Stretching zero-point energy of 2,5-dihydrofuran

Consider the 6 bonds to hydrogen of 2,5-dihydrofuran (SMILES C1=CCOC1), leaving out all other motion: 1, 2, 3 and 4 are C–H (1.110 Å, a = 2 Å⁻¹); 5 and 6 are C–H (1.092 Å, a = 1.9 Å⁻¹). With Δrᵢ a bond's extension and aᵢ its Morse parameter, let xᵢ = aᵢΔrᵢ ∈ ℝ, pᵢ = −i∂/∂xᵢ and yᵢ = 1 − exp(−xᵢ). Wilson's kinetic matrix and B3LYP/def2-SVP force constants, rounded and without couplings under 0.4%, give symmetric matrices g and f. In cm⁻¹, H = p·gp + y·fy, with

p·gp = 72.5(p₁² + p₂² + p₃² + p₄²) + 65.5(p₅² + p₆²) − 3.2(p₁p₂ + p₃p₄),
y·fy = 30900(y₁² + y₂² + y₃² + y₄²) + 39500(y₅² + y₆²) + 1100(y₁y₂ + y₃y₄).

Bound its lowest eigenvalue E. All claims are about this model, not about experiment.

Bounds, including any figure marked "at least", are rounded outwards (lower ones down, upper ones up); within lower bounds, ε and d·η/2 are rounded up, and the bonds' energies down. The percentages below come from the printed numbers.

Uncoupled, each bond would be a Morse oscillator with energy √(gᵢᵢfᵢᵢ) − gᵢᵢ/4, in all 4·1478.6215 + 2·1592.1181 = 9098.7222. Since |2gᵢⱼpᵢpⱼ| ≤ ε(gᵢᵢpᵢ² + gⱼⱼpⱼ²) for ε = |gᵢⱼ|/√(gᵢᵢgⱼⱼ), and likewise for f, paying for the cross terms leaves the shares (0.977, 0.977, 0.977, 0.977, 1, 1) of the gᵢᵢ and (0.982, 0.982, 0.982, 0.982, 1, 1) of the fᵢᵢ. So E ≥ 4·1448.35 + 2·1592.11 = 8977.62, and with one quantum in bond 1 the next level is at least 11768.07.

Completing a square with any vector field F(x) gives p·gp ≥ div F − F·g⁻¹F. Take F = N(y − η) for a matrix N with diagonal d, so that div F = Σdᵢ(1 − yᵢ), and put η = f⁻¹d/2. What remains is a quadratic form, and

E ≥ tr N − d·η/2 whenever f − Nᵀg⁻¹N ⪰ 0.

For N = diag(1493.2, 1493.2, 1493.2, 1493.2, 1608.4, 1608.4) that matrix has the pivots 131, 4.44, 131, 4.44, 4.57, 4.57, and E ≥ 9189.6 − 103.65. The choice N = √(gf) makes the matrix vanish. Its trace is half the sum of the harmonic frequencies 2986.5, 2986.5, 2999.3, 2999.3, 3217.0, 3217.0, which before their rounding is at least 9202.7824. It has d = (1496.45, 1496.45, 1496.45, 1496.45, 1608.49, 1608.49) and η = (0.0238, 0.0238, 0.0238, 0.0238, 0.0204, 0.0204), whose unrounded values give d·η/2 ≤ 103.9539.

From above, take the product of exp(−bᵢ(1 − mᵢ)xᵢ + bᵢyᵢ), with b = (20.64, 20.64, 20.64, 20.64, 24.56, 24.56) and means ⟨y⟩ = m = (0.0238, 0.0238, 0.0238, 0.0238, 0.0204, 0.0204). Its energy is 4497.43 (kinetic) + 4498.42 (variances) + 104.13 (m·fm). Ritz's method multiplies it by polynomials in y. Each distance below is to the best opposite bound, 9098.838302 or 9098.838304, relative to the anharmonic correction 103.9539.

method | bound | distance | time
N diagonal | ≥ 9085.95 | 12% | 20 ms
N on bonds that meet (10 entries) | ≥ 9098.8285 | 0.0094% | 20 ms
N full (36 entries) | ≥ 9098.8285 | 0.0094% | 3 ms
degree 0 (1 function) | ≤ 9100.0 | 1.1% | 30 ms
degree 2 (28 functions) | ≤ 9098.858 | 0.019% | 30 ms
degree 4 (210 functions) | ≤ 9098.838326 | 2.3×10⁻⁵% | 50 ms
degree 6 (924 functions) | ≤ 9098.838304 | 1.9×10⁻⁶% | 50 ms

Temple's inequality, with the variance 0.001982 at degree 6 and the next level's bound 11768.07, gives E ≥ 9098.838302. That beats the full N. So 9098.838302 ≤ E ≤ 9098.838304 for 2,5-dihydrofuran, and the uncoupled value is too low by at least 0.11.

Forcing some entries of N to zero, and maximizing its trace again, shows what the 5 kinds of pair with the largest |NᵢⱼNⱼᵢ| are worth; the loss is the fall in the lower bound. Couplings are relative to the geometric mean of the diagonal, and the correlation of the y's is the Ritz state's.

pairs | bonds | in g | in f | correlation | loss
(1,2) (3,4) | C–H, C–H | −0.022 | 0.018 | −0.020 | 12
(1,3) (2,4) | C–H, C–H | 0 | 0 | −3×10⁻¹¹ | <0.3
(1,4) (2,3) | C–H, C–H | 0 | 0 | −3×10⁻¹¹ | <0.3
(1,5) (2,5) (3,6) (4,6) | C–H, C–H | 0 | 0 | 0.000 | <0.3
(1,6) (2,6) (3,5) (4,5) | C–H, C–H | 0 | 0 | 0.000 | <0.3

For other masses, recalculate the full N, and the Ritz value at degree 6 with b and m adapted to the new g. A deuteron on bond 1 makes g₁₁ = 39.07 and 8708.8952 ≤ E ≤ 8708.9052. A deuteron on bond 5 makes g₅₅ = 35.33 and 8679.2056 ≤ E ≤ 8679.2154. In this model deuterium therefore prefers bond 5 (C–H), by at least 29 cm⁻¹.

Gaps and ratios use the printed bounds unless stated. Intermediate decimals and uncertified values are each rounded from full precision. The final lower bound is from Temple's inequality.